Classical Heisenberg spins on the hcp lattice, with J₁, J₁′ and J₄′

The infinite hcp lattice consists of the integer points (x, y, z) with x − y ≡ 0 mod 3 for even z and x − y ≡ 1 mod 3 for odd z, with metric R² = x² + xy + y² + 2z². Each site has a classical unit vector S in three dimensions, and H = Σ J Sᵢ·Sⱼ, counting each pair once, with couplings labelled by symmetry class.

class | R² | example | pairs per site
1 | 3 | (0,0,0) to (1,1,0), Δz = 0 | 3
1′ | 3 | (0,0,0) to (1,0,1), Δz = ±1 | 3
4′ | 9 | (0,0,0) to (3,0,0), Δz = 0 | 3

Bound the ground-state energy per site, E₀, for (J₁, J₁′, J₄′) = (−10, 7, 2), (−20, 6, 11), (12, 13, 4) and (8, 6, 3).

Decimal bounds are rounded outwards (lower ones down, upper ones up). Gaps come from the printed bounds.

The Luttinger–Tisza method relaxes |S| = 1 on every site to ⟨|S|²⟩ = 1 on average. The energy is then a quadratic form in Fourier modes, so E₀ ≥ min λ(k), where λ is the lowest eigenvalue of Λ = ½ Σ J e^(ik·r), summed over the separations r from one sublattice to another. Here k·r = ux + vy + wz, and the sublattices are those of (0,0,0) and (1,0,1). The nonzero upper entries are
Λ₁₁ = Λ₂₂ = J₁(cos(2u−v) + cos(u+v) + cos(u−2v)) + J₄′(cos 3u + cos(3u−3v) + cos 3v)
Λ₁₂ = (1/2)J₁′(e^(i(u+w)) + e^(i(u−w)) + e^(i(−v+w)) + e^(i(−v−w)) + e^(i(−u+v+w)) + e^(i(−u+v−w)))

Symmetric points of the zone, with some exact eigenvalues, are:
k₁ = (0°, 0°, 0°): 3J₁ − 3J₁′ + 3J₄′, 3J₁ + 3J₁′ + 3J₄′
k₂ = (0°, 0°, 90°): 3J₁ + 3J₄′ (×2)
k₃ = (120°, 0°, 0°): (6J₄′ − 3J₁)/2 (×2)
k₄ = (60°, −60°, 0°): −J₁ − J₁′ − J₄′, J₁′ − J₁ − J₄′
k₅ = (120°, 0°, 90°): (6J₄′ − 3J₁)/2 (×2)
k₆ = (120°, 60°, 90°): −J₁ − J₄′ (×2)

For (−10, 7, 2), in terms of each class's mean C = ⟨Sᵢ·Sⱼ⟩, the energy per site is E = −30C₁ + 21C₁′ + 6C₄′ ≥ −57. A squared sum of the spins a, b, c, … of a cluster is never negative, and averaging it over the cluster's symmetry images constrains these means. Brackets give the classes of its pairs. Elaborate squares can do better than simple ones, but are listed only where they match the best bound from λ.
On the triangle a (0,0,0), b (3,0,0), c (1,1,0) [ac, bc in class 1; ab in 4′], ⟨|2c − a − b|²⟩ = 6 − 8C₁ + 2C₄′, so L₁ = 3 − 4C₁ + C₄′ ≥ 0. So E + 45 = 6L₁ + 6(1 − C₁) + 21(1 + C₁′) ≥ 0.
In floating point, λ = −45, −24, 21, 1, 21, 8 at the symmetric points. The least found is −45, at k₁.
Collinear spins at azimuth k·r + φ on the site at r (one φ for each sublattice), with k = (0°, 0°, 0°), φ = (0°, 180°), all at polar angle 90° (as whenever none is given), have C = (1, −1, 1) and E = −45. So E₀ = −45. Relative to the size of the upper bound, the gaps were 27% (bonds) and 0 (squares). The lower bound used only ⟨|S|²⟩ = 1, so it holds for every mode. The uniform mode has eigenvalue −3, so at magnetization M, E ≥ −45 + 42M², and a field h ≥ 84, which adds −hM, saturates the spins.

For (−20, 6, 11), E = −60C₁ + 18C₁′ + 33C₄′ ≥ −111.
On the centred triangle a (0,0,0), b (3,0,0), c (1,1,0), d (0,3,0) [ac, bc, cd in 1; ab, ad, bd in 4′], L₂ = ⟨|a + b − 2c + d|²⟩ = 7 − 12C₁ + 6C₄′ ≥ 0.
On (0,0,0), (1,1,0), (1,0,1) [ab in 1; ac, bc in 1′], ⟨|a + b + 2c|²⟩ = 6 + 2C₁ + 8C₁′, so L₃ = 3 + C₁ + 4C₁′ ≥ 0.
On the regular tetrahedron a (2,−1,0), b (0,0,0), c (1,1,0), d (1,0,1) [ab, ac, bc in 1; ad, bd, cd in 1′], L₄ = ⟨|a + b + c + 2d|²⟩ = 7 + 6C₁ + 12C₁′ ≥ 0. So E + 51 = (11/2)L₂ + 3L₃ + (1/2)L₄ ≥ 0.
Here λ = −45, −27, 63, 3, 63, 9 at the symmetric points. The least found is −50.3777, at k = (19.7°, −19.7°, 0°). A grid of N steps along each reciprocal period misses at most B(2π/N)²/8, where B sums bounds on Λ's second derivatives in those phases. With B = 449/2, the grids N = 8, 64, 8192 (refined only where needed, in interval arithmetic) have the least λ = −49.5155, −50.3652, −50.37767, and so prove E₀ ≥ −66.9, −50.64, −50.3777, in 1 s.
Coplanar spins with k = (19.7°, −19.7°, 0°), φ = (0°, 179.1°) have C = (0.6756942, −0.8853223, 0.1848439) and E ≤ −50.3776. So −50.3777 ≤ E₀ ≤ −50.3776. The gaps were 120% (bonds), 1.2% (squares) and 0.00020% (Luttinger–Tisza, all from the grid and rounding).

For (12, 13, 4), E = 36C₁ + 39C₁′ + 12C₄′ ≥ −87.
On the sites of L₄, ⟨|a + b + c + d|²⟩ = 4 + 6C₁ + 6C₁′, so L₅ = 2 + 3C₁ + 3C₁′ ≥ 0.
On (0,0,0), (3,0,0), (0,3,0) [all pairs in class 4′], ⟨|a + b + c|²⟩ = 3 + 6C₄′, so L₆ = 1 + 2C₄′ ≥ 0. So E + 63/2 = (1/2)L₄ + 11L₅ + 6L₆ ≥ 0.
Here λ = 9, 48, −6, −29, −6, −16 at the symmetric points. The least found is −29.9218, at k = (47.6°, −47.6°, 0°). With B = 1477/12, the grids N = 8, 64, 8192 have the least λ = −29.7846, −29.9127, −29.92176, and so prove E₀ ≥ −39.3, −30.07, −29.9218, in 0.5 s.
Coplanar spins with k = (47.6°, −47.6°, 0°), φ = (0°, 159.2°) have C = (−0.19769, −0.44893, −0.44138) and E ≤ −29.9216. So −29.9218 ≤ E₀ ≤ −29.9216. The gaps were 191% (bonds), 5.3% (squares) and 0.00067% (Luttinger–Tisza, at the level of rounding).

For (8, 6, 3), E = 24C₁ + 18C₁′ + 9C₄′ ≥ −51.
On the sites of L₂, ⟨|a + b + c + d|²⟩ = 4 + 6C₁ + 6C₄′, so L₇ = 2 + 3C₁ + 3C₄′ ≥ 0. So E + 35/2 = 6L₅ + (3/2)L₆ + 2L₇ ≥ 0.
Here λ = 15, 33, −3, −17, −3, −11 at the symmetric points. The least found is −17.0598, at k = (−53.2°, 53.2°, 0°). With B = 161/2, the grids N = 8, 64, 8192 have the least λ = −17, −17.0569, −17.05977, and so prove E₀ ≥ −23.3, −17.154, −17.0598, in 0.7 s.
Coplanar spins with k = (−53.2°, 53.2°, 0°), φ = (0°, −144.8°) have C = (−0.29152, −0.37281, −0.37252) and E ≤ −17.0597. So −17.0598 ≤ E₀ ≤ −17.0597. The gaps were 199% (bonds), 2.6% (squares) and 0.00059% (Luttinger–Tisza, all from the grid and rounding).